Weighted clusters for the spin-1/2 Heisenberg model on a five-coordinated tetragonal net, J = (1, −0.6, 0.2)

Spins 1/2 sit on an infinite five-coordinated tetragonal net. Its 3D cell has four sites (A1 to A4), and A4(0,0,1) is A4 shifted by (0,0,1) cells. Each cell's ten bonds form three symmetry classes:
class 1, J₁ = 1: A1–A2, A1–A4, A2–A3, A3–A4(0,0,1) (making chains)
class 2, J₂ = −0.6: A1–A3(0,1,0), A2–A4(1,0,0) (making dimers)
class 3, J₃ = 0.2: A1–A2(−1,0,1), A1–A4(0,1,0), A2–A3(0,1,1), A3–A4(1,0,1) (making chains)
H = Σ J Sᵢ·Sⱼ counts each bond once, with ħ = 1. Bound the ground-state energy per site, e.

Bounds are rounded outwards (lower ones down, upper ones up). Unless stated otherwise, gaps and percentages come from the printed numbers.

Let c₁, c₂, c₃ be the means of ⟨S·S⟩ over each class. Then e = c₁ − 0.3 c₂ + 0.2 c₃. Adding angular momenta shows −c₂ ≥ −1/4 on a bond, 2c₁ ≥ −1 on a two-arm star (A1, A2, A4) and 2c₁ + c₃ ≥ −5/4 on a three-arm star (A1, A2, A4, A4(0,1,0)). Multiplying by 0.3, 0.3 and 0.2 and summing gives e ≥ −0.6250.

Any state bounds e from above. These repeat a unit along the given cell vectors, perhaps with commuting or disjoint gates on top, so that interval arithmetic can evaluate them on the infinite lattice.
optimized unit | repeated by | e ≤
four unentangled spins | (1,0,0) (0,1,0) (0,0,1) | −0.375 + 10⁻⁶
four spins with 10 commuting gates exp(−iθSᶻSᶻ), one a bond, in local axes | (1,0,0) (0,1,0) (0,0,1) | −0.4838
one 16-site cluster | (1,1,−1) (1,−1,−1) (0,1,2) | −0.4834
one 16-site cluster joined by one 4-site gate | (1,1,−2) (1,0,0) (0,1,2) | −0.4903

For Anderson's cluster bound, spread one cell's total couplings, 4 for c₁, −1.2 for c₂ and 0.8 for c₃, over the matching terms in a cluster, to make an operator W. Averaged over its symmetry copies, ⟨W⟩ = 4e in the ground state, so e ≥ λ/4 for its lowest eigenvalue λ. The weights can be tuned, and other terms added with weights that cancel over equivalent places, since neither changes that average. These are five of 46 clusters tried with tuned weights, each the best trade-off of bound and simplicity in its size range, except IV, picked as a weaker contrast:
I, a class-1 bond with four of its eight neighbours: A1, A2, A3(0,1,0), A4, A3, A3(0,1,1)
II, A1 with its five neighbours and two further sites: A1, A3(0,1,0), A2, A4, A4(0,1,0), A2(−1,0,1), A2(0,0,−1), A3(0,0,−1)
III, A1 with its five neighbours and five further sites: A1, A3(0,1,0), A2, A4, A4(0,1,0), A2(−1,0,1), A2(0,0,−1), A3(0,0,−1), A4(0,0,1), A3, A4(1,0,0)
IV, a hexagon with six of its 18 neighbours: A1, A4, A2(−1,0,0), A3(−1,0,0), A4(0,0,1), A2(−1,0,1), A1(0,−1,0), A3(−1,1,1), A3, A1(−1,0,1), A2, A4(−1,0,1)
V, A1 with its five neighbours and seven further sites: A1, A3(0,1,0), A2, A4, A4(0,1,0), A2(−1,0,1), A2(0,0,−1), A3(0,0,−1), A4(0,0,1), A3, A4(1,0,0), A1(0,−1,0), A2(−1,0,0)

The table has certified lower bounds on e, with the number of free weights in brackets. The gap is from a row's best bound to the best trial state's energy, relative to that energy's magnitude, 0.4903.
cluster | sites | bonds by class | equal weights | tuned weights | added pair terms | added four-site terms | gap | seconds
I | 6 | 3+1+1 | −0.6060 | −0.5751 (2) | −0.5743 (3) | none free | 17% | <0.1
II | 8 | 4+1+3 | −0.5890 | −0.5628 (5) | −0.5555 (10) | −0.5553 (13) | 13% | 0.1
III | 11 | 6+3+4 | −0.5672 | −0.5425 (10) | −0.5357 (28) | not run | 9.3% | 1
IV | 12 | 8+4+4 | −0.5832 | −0.5608 (6) | −0.5494 (12) | not run | 12% | 0.6
V | 13 | 6+5+5 | −0.5627 | −0.5379 (13) | −0.5280 (49) | not run | 7.7% | 10
On V, tuned weights close 34% of the gap from −0.5627 and added pair terms 14%. The 11 sites of III beat the 12 of IV by 0.0137.

Number the sites of V from 1 to 13. Each row's terms share its weight evenly.
for | terms | equal weight | mean in a ground state of that W | tuned weight
c₁ | 1–3 | 2/3 | −0.436 | 1.125
c₁ | 1–4 | 2/3 | −0.406 | 1.239
c₁ | 3–10 | 2/3 | −0.368 | 0.53
c₁ | 4–8 | 2/3 | −0.363 | 0.702
c₁ | 7–8 | 2/3 | −0.559 | 0.242
c₁ | 9–10 | 2/3 | −0.569 | 0.162
c₂ | 1–2 | −0.24 | 0.210 | −0.291
c₂ | 3–11 | −0.24 | 0.195 | −0.414
c₂ | 4–13 | −0.24 | 0.189 | −0.561
c₂ | 6–9 | −0.24 | 0.189 | 0.089
c₂ | 10–12 | −0.24 | 0.186 | −0.023
c₃ | 1–5 | 0.16 | −0.233 | 0.309
c₃ | 1–6 | 0.16 | −0.253 | 0.313
c₃ | 2–7 | 0.16 | −0.342 | −0.011
c₃ | 4–12 | 0.16 | −0.314 | 0.109
c₃ | 8–11 | 0.16 | −0.213 | 0.08
Equal weights let c₁ be −0.569 on 9–10 but −0.363 on the equivalent 4–8. Tuning gives these two terms the weights 0.16 and 0.70, and both means become −0.427 in a mixture of the tuned W's lowest states. For total Sᶻ = 1/2, 3/2, 5/2, 7/2, 9/2, W's lowest levels are −2.1519, −2.1514, −2.1095, −2.0315, −1.7137, and no other sector goes below the least of them. With these rounded weights, interval Cholesky factorization proves W ≥ −2.1519, so e ≥ −0.5380. The table's −0.5379 comes from a separate certificate, with the weights tuned to seven decimals.

That optimum still tells apart operators that the lattice makes equivalent. Added terms equalize the sets (a), (b) and (c) in turn, each the best of up to four tried, using ten of the 36 further free weights.
set | added terms | mean just before its turn | weight
(a) | S·S on 3–7 | 0.176 | 0.24
(a) | S·S on 4–9 | 0.163 | 0.06
(a) | S·S on 6–13 | 0.243 | 0.13
(a) | S·S on 8–10 | 0.165 | −0.43
(b) | S·S on 1–7 | −0.179 | 0.18
(b) | S·S on 1–9 | −0.180 | 0.15
(b) | S·S on 2–5 | −0.350 | −0.06
(b) | S·S on 3–8 | −0.207 | −0.11
(b) | S·S on 4–10 | −0.205 | −0.16
(c) | S·S on 1–13 | −0.194 | 0.25
(c) | S·S on 2–3 | −0.250 | −0.1
(c) | S·S on 9–12 | −0.265 | 0
(c) | S·S on 10–11 | −0.258 | −0.15
The 16 earlier weights are now 1.35, 1.3, 0.5, 0.54, 0.19, 0.12, −0.33, −0.77, −0.16, 0.03, 0.03, 0.37, 0.38, −0.02, 0.04, 0.03. With this rounding, W ≥ −2.1281, so e ≥ −0.5321, a gain of 0.0059. With unrounded weights, the three steps bring 33%, 32% and 35% of the gain. The table's −0.5280 comes from a separate certificate, with all 49 free weights tuned to seven decimals.

The best lower bound is the table's entry for V with added pair terms, whose certificate isn't printed. So −0.5280 ≤ e ≤ −0.4903, which is 0.1153 to 0.1530 below the unentangled state's −0.375. Quantum Monte Carlo on 1152 sites at temperature 1/40 gives an uncertified −0.4991 ± 0.0001, 77% of the way from the lower bound to the upper.
uncertified mean | optimum of cluster V | best trial state | difference × coefficient in e
c₁ | −0.4260 | −0.4139 | 0.0121
c₂ | 0.1901 | 0.1529 | 0.0112
c₃ | −0.2246 | −0.1529 | 0.0143
The last column adds up to 0.0376, which differs from cluster V's gap of 0.0377 owing to rounding.

Retuning cluster V, without added terms, at other values of J₂ gives these bounds, beside its uncertified means:
J₂ | e ≥ | c₁ | c₂ | c₃
−1.2 | −0.6021 | −0.42 | 0.22 | −0.26
−1 | −0.5801 | −0.42 | 0.22 | −0.26
−0.8 | −0.5587 | −0.42 | 0.21 | −0.26
−0.4 | −0.5181 | −0.43 | 0.19 | −0.24
−0.2 | −0.4996 | −0.44 | 0.17 | −0.23
0.2 | −0.4749 | −0.44 | −0.01 | −0.18
Used as a trial state at another J₂, the original ground state has energy e + (0.5 c₂)(J₂ + 0.6), which can't be below that row's bound. Since e ≤ −0.4903, J₂ = 0.2 gives c₂ ≥ (−0.4749 + 0.4903)/0.4 ≥ 0.038.